Weighted clusters for a compass–Heisenberg-type model on a six-coordinated trigonal net, K = (1, 1), J = 1

Spins 1/2 with Pauli matrices σ = (X, Y, Z) sit on an infinite six-coordinated trigonal net. Its 3D cell has six sites (A1 to A6), and A4(−1,−1,0) is A4 shifted by (−1,−1,0) cells. Each cell's 18 bonds form two symmetry classes:
class 1, K₁ = 1: x-bonds A1–A4, A1–A4(−1,−1,0), A1–A6, A1–A6(0,−1,1), A4–A6(1,0,0), A4–A6(0,0,1); y-bonds A2–A3, A2–A3(0,−1,1), A2–A5(1,0,0), A2–A5(0,0,1), A3–A5, A3–A5(1,1,0) (making separate nets)
class 2, K₂ = 1: z-bonds A1–A2, A1–A5, A2–A4(0,−1,0), A3–A4, A3–A6, A5–A6(0,−1,0) (making hexagons)
H = Σ K σᵞᵢσᵞⱼ + J Σ σᵢ·σⱼ counts each bond once, with J = 1. Here γ is the bond's own axis. Bound the ground-state energy per site, e.

Bounds are rounded outwards (lower ones down, upper ones up). Unless stated otherwise, gaps and percentages come from the printed numbers.

Let k₁, k₂ be the means of ⟨σᵞσᵞ⟩ over each class and c₁, c₂ those of ⟨σ·σ⟩ over each class. Then e = 2k₁ + k₂ + 2c₁ + c₂. A symmetry that permutes the bonds' axes permutes X, Y and Z with them, by a rotation that includes time reversal if the permutation is odd. One bond is diagonal in Bell states, with levels −4, 0, 2, 2. Term by term, e ≥ −3 × 4 = −12.0000.

Any state bounds e from above. These repeat a unit along the given cell vectors, perhaps with commuting or disjoint gates on top, so that interval arithmetic can evaluate them on the infinite lattice.
optimized unit | repeated by | e ≤
twelve unentangled spins | (1,1,0) (1,0,−1) (0,1,−1) | −4.4142
twelve spins with 36 commuting gates exp(−iθSᶻSᶻ), one a bond, in local axes | (1,1,0) (1,0,−1) (0,1,−1) | −4.9493
one 14-site and one 10-site cluster | (1,2,−1) (1,0,1) (1,0,−1) | −4.7184
one 14-site and one 10-site cluster joined by five 4-site and one 3-site gate | (1,2,−1) (1,0,1) (1,0,−1) | −4.8684

For Anderson's cluster bound, spread one cell's total couplings, 12 for k₁, 6 for k₂, 12 for c₁ and 6 for c₂, over the matching terms in a cluster, to make an operator W. Averaged over its symmetry copies, ⟨W⟩ = 6e in the ground state, so e ≥ λ/6 for its lowest eigenvalue λ. The weights can be tuned, and other terms added with weights that cancel over equivalent places, since neither changes that average. These are six of 50 clusters tried with tuned weights, each the best trade-off of bound and simplicity in its size range, except IV, picked as a weaker contrast:
I, A1 with four of its six neighbours: A1, A2, A5, A4(−1,−1,0), A6(0,−1,1)
II, A1 with its six neighbours: A1, A2, A5, A4(−1,−1,0), A6(0,−1,1), A4, A6
III, A1 with its six neighbours and two further sites: A1, A2, A5, A4(−1,−1,0), A6(0,−1,1), A4, A6, A2(−1,0,0), A5(0,0,1)
IV, a class-1 hexagon with three of its 21 neighbours: A1, A4, A6(0,0,1), A1(0,1,0), A4(−1,0,0), A6, A3, A2(0,1,0), A5(0,1,0)
V, A1 with its six neighbours and four further sites: A1, A2, A5, A4(−1,−1,0), A6(0,−1,1), A4, A6, A2(−1,0,0), A5(0,0,1), A3(−1,−1,0), A3(0,−1,1)
VI, A1 with its six neighbours and six further sites: A1, A2, A5, A3, A4, A6, A4(−1,−1,0), A6(0,−1,1), A2(−1,0,0), A5(0,0,1), A3(−1,−1,1), A3(−1,−1,0), A3(0,−1,1)

The table has certified lower bounds on e, with the number of free weights in brackets. The gap is from a row's best bound to the best trial state's energy, relative to that energy's magnitude, 4.9493.
cluster | sites | bonds by class | equal weights | tuned weights | added pair terms | added four-site terms | gap | seconds
I | 5 | 2+2 | −6.5789 | none free | −6.4540 (2) | none free | 30% | <0.1
II | 7 | 4+2 | −5.9333 | −5.9333 (2) | −5.5076 (11) | −5.5056 (16) | 11% | 0.3
III | 9 | 6+4 | −6.4627 | −5.5794 (6) | −5.4618 (27) | not run | 10% | 0.7
IV | 9 | 6+6 | −6.2786 | none free | −6.0281 (6) | −6.0241 (34) | 22% | 0.7
V | 11 | 8+6 | −6.3972 | −5.5140 (10) | −5.4285 (45) | not run | 9.7% | 6
VI | 13 | 12+8 | −5.9692 | −5.4698 (16) | −5.3636 (80) | not run | 8.4% | 48
On VI, tuned weights close 49% of the gap from −5.9692 and added pair terms 10%. The 7 sites of II beat the 9 of IV by 0.5185.

Number the sites of V from 1 to 11. Each row's terms share its weight evenly.
for | terms | equal weight | mean in a ground state of that W | tuned weight
k₁ | 1–4, 1–5 | 3 | −0.466 | 6.4
k₁ | 1–6, 1–7 | 3 | −0.722 | 0.9
k₁ | 2–9, 3–8 | 3 | −0.677 | 2.3
k₁ | 2–11, 3–10 | 3 | −0.677 | 2.4
k₂ | 1–2, 1–3 | 2 | −0.230 | 3.2
k₂ | 4–8, 5–9 | 2 | −0.583 | 1.4
k₂ | 4–10, 5–11 | 2 | −0.583 | 1.4
c₁ | 1–4, 1–5 | 3 | −1.034 | 5.7
c₁ | 1–6, 1–7 | 3 | −1.575 | 6.5
c₁ | 2–9, 3–8 | 3 | −1.946 | −0.1
c₁ | 2–11, 3–10 | 3 | −1.946 | −0.1
c₂ | 1–2, 1–3 | 2 | −0.678 | 5
c₂ | 4–8, 5–9 | 2 | −1.777 | 0.5
c₂ | 4–10, 5–11 | 2 | −1.777 | 0.5
Equal weights let c₁ be −1.946 on 2–9 but −1.034 on the equivalent 1–4. Tuning gives these two terms the weights −0.050 and 2.9, and both means become −1.362 in a mixture of the tuned W's lowest states. With these rounded weights, interval Cholesky factorization proves W ≥ −33.0855, so e ≥ −5.5143. The table's −5.5140 comes from a separate certificate, with the weights tuned to seven decimals.

That optimum still tells apart operators that the lattice makes equivalent. Added terms equalize the sets (a), (b) and (c) in turn, each the best of up to four tried, using six of the 35 further free weights.
set | added terms | mean just before its turn | weight
(a) | Y₂Y₃ | 0.396 | −1.2
(a) | X₆X₇ | 0.616 | 1.4
(a) | Y₈Y₁₀, Y₉Y₁₁ | 0.648 | −0.2
(b) | X₁X₁₀, X₁X₁₁ | 0.306 | −0.2
(b) | Y₁Y₁₀, Y₁Y₁₁ | 0.252 | −2.1
(b) | X₂X₇, X₃X₆ | 0.332 | 1.7
(b) | Y₂Y₇, Y₃Y₆ | 0.204 | 0.6
(c) | Z₁Z₁₀, Z₁Z₁₁ | 0.300 | −1.7
(c) | Z₂Z₇, Z₃Z₆ | 0.368 | 1.7
The 14 earlier weights are now 4.3, 6.5, 0.7, 0.5, 4.3, 1.1, 0.6, 6.3, 5.5, 0.1, 0.1, 5.7, 0.1, 0.2. With this rounding, W ≥ −32.7471, so e ≥ −5.4579, a gain of 0.0564. With unrounded weights, the three steps bring 65.4%, 19.2% and 15.4% of the gain. The table's −5.4285 comes from a separate certificate, with all 45 free weights tuned to seven decimals.

The best lower bound is the table's entry for VI with added pair terms, whose certificate isn't printed. So −5.3636 ≤ e ≤ −4.9493, which is 0.5351 to 0.9494 below the unentangled state's −4.4142.
uncertified mean | optimum of cluster VI | best trial state | difference × coefficient in e
k₁ | −0.5726 | −0.7329 | −0.3206
k₂ | −0.3874 | −0.1547 | 0.2327
c₁ | −1.3051 | −1.1604 | 0.2894
c₂ | −1.2206 | −1.0079 | 0.2127
The last column adds up to 0.4142, which differs from cluster VI's gap of 0.4143 owing to rounding.

Retuning cluster V, without added terms, at other values of J gives these bounds, beside its uncertified means:
J | e ≥ | k₁ | k₂ | c₁ | c₂
0.25 | −2.7552 | −0.86 | −0.23 | −1.27 | −0.67
0.5 | −3.6209 | −0.74 | −0.31 | −1.34 | −0.95
0.75 | −4.5540 | −0.67 | −0.37 | −1.36 | −1.08
1.25 | −6.4872 | −0.59 | −0.42 | −1.36 | −1.19
1.5 | −7.4679 | −0.56 | −0.44 | −1.36 | −1.22
2 | −9.4419 | −0.53 | −0.46 | −1.35 | −1.25
Used as a trial state at another J, the original ground state has energy e + (2c₁ + c₂)(J − 1), which can't be below that row's bound. Since e ≤ −4.9493, J = 2 gives 2c₁ + c₂ ≥ (−9.4419 + 4.9493)/1 ≥ −4.493 and J = 0.25 gives 2c₁ + c₂ ≤ (−2.7552 + 4.9493)/(−0.75) ≤ −2.925.